Cluster expansion of a lattice gas on the hcp lattice: how to share the energy among clusters

The infinite hcp lattice consists of the integer points (x, y, z) with x − y ≡ 0 mod 3 for even z and x − y ≡ 1 mod 3 for odd z, with metric R² = x² + xy + y² + 2z². Each site has an occupation n = 0 or 1, and H = Σ V nᵢnⱼ + Σ W nᵢnⱼnₖ + Σ Y nᵢnⱼnₖnₗ − Σ μ nᵢ, counting each pair once, with couplings labelled by symmetry class. W acts on every image of the equilateral triangle (0,0,0), (1,1,0), (−1,2,0) (1 per site). Y acts on every image of the regular tetrahedron (2,−1,0), (0,0,0), (1,1,0), (1,0,1) (2 per site).

class | R² | example | pairs per site
1 | 3 | (0,0,0) to (1,1,0), Δz = 0 | 3
1′ | 3 | (0,0,0) to (1,0,1), Δz = ±1 | 3
2 | 6 | (0,0,0) to (0,2,1) | 3

Bound the ground-state energy per site, E₀, for (V₁, V₁′, V₂, W, Y, μ) = (4, 3, −4, 1, 1, 17), (3, −2, 2, 1, 1, 2) and (4, 3, 1, 2, 1, 6).

With spatial averages θ = ⟨n⟩, P = ⟨nᵢnⱼ⟩, T = ⟨nᵢnⱼnₖ⟩ and U = ⟨nᵢnⱼnₖnₗ⟩, the energy per site is E = 3V₁P₁ + 3V₁′P₁′ + 3V₂P₂ + WT + 2YU − μθ. If a cluster's energy ε averages to E over its symmetry images, then E₀ ≥ min ε. Equal shares divide each coefficient by the number of such terms in the cluster. Optimized shares, from a linear program, move weight between terms that are congruent under the lattice's symmetries. Consistent marginals also allow differences of congruent products that are not in H, which average to zero too. Every bound is checked exactly on all states. The clusters need not be nested, and a site's letter also stands for its value.

sites | cluster | terms in θ, P₁, P₁′, P₂, T, U | states up to symmetry
8 | a (1,0,−1), b (1,−2,0), c (2,−1,0), d (0,0,0), e (3,0,0), f (1,1,0), g (−1,2,0), k (1,0,1) | 8, 9, 6, 6, 3, 2 | 60
10 | a (2,−1,0), b (0,0,0), c (3,0,0), d (1,1,0), e (−1,2,0), f (2,2,0), g (0,3,0), k (1,0,1), l (2,1,1), m (0,2,1) | 10, 15, 9, 6, 3, 4 | 208
13 | a (1,0,−1), b (2,1,−1), c (0,2,−1), d (2,−1,0), e (0,0,0), f (3,0,0), g (1,1,0), k (−1,2,0), l (2,2,0), m (0,3,0), o (1,0,1), p (2,1,1), r (0,2,1) | 13, 18, 18, 12, 3, 8 | 872

For (4, 3, −4, 1, 1, 17), take particles only where x + y ≡ 0 mod 2 (4-site cell, B19 order). Its moments (θ, P₁, P₁′, P₂, T, U) are (1/2, 1/6, 1/6, 1/2, 0, 0), so E₀ ≤ −11. The table gives a lowest state of each cluster under equal shares, and its lower bounds. Gaps, in brackets, are relative to the ordering energy (a uniformly random configuration’s energy minus this one’s), −6 + 11 = 5. Consistent marginals gain nothing over optimized shares on these clusters.

sites | lowest state | equal | optimized
8 | 11001011 | −181/8 (233%) | −11
10 | 1110111111 | −141/10 (62%) | −11
13 | 0111100011011 | −538/39 (56%) | −11

So E₀ = −11. On 8 sites equal shares pick 11001011, which, averaged over the cluster's symmetries, gives ⟨c⟩ = 0 but ⟨a⟩ = 1, although these are congruent.

For (3, −2, 2, 1, 1, 2), take particles only where x + y + z ≡ 0 mod 2 (4-site cell, space group Pmmn). Its moments are (1/2, 1/6, 1/3, 0, 0, 0), so E₀ ≤ −3/2. Gaps, in brackets, are relative to the ordering energy, 3/2 + 3/2 = 3. Consistent marginals gain nothing over optimized shares on these clusters.

sites | lowest state | equal | optimized
8 | 10010101 | −4 (83%) | −3/2
10 | 0011100011 | −28/15 (12%) | −3/2
13 | 0110011100011 | −68/39 (8.1%) | −3/2

So E₀ = −3/2. On 8 sites equal shares pick 10010101, which gives ⟨cd⟩ = 1/3 but ⟨bc⟩ = 0.

For (4, 3, 1, 2, 1, 6), take particles only where 2x + 3z ≡ 0 mod 6 (6-site cell, space group P-62m). Its moments are (1/6, 0, 0, 0, 0, 0), so E₀ ≤ −1. Gaps, in brackets, are relative to the ordering energy, 27/8 + 1 = 35/8. Consistent marginals gain nothing over optimized shares on these clusters.

sites | lowest state | equal | optimized
8 | 01001010 | −9/4 (29%) | −3/2 (11%)
10 | 0110001000 | −9/5 (18%) | −6/5 (4.6%)
13 | 0000110001000 | −18/13 (8.8%) | −6/5 (4.6%)

So −6/5 ≤ E₀ ≤ −1. On 8 sites equal shares pick 01001010, which gives ⟨b⟩ = 1 but ⟨a⟩ = 0.

The linear programs for the two largest clusters took 0.1 s on 10 sites and 0.4 s on 13 sites.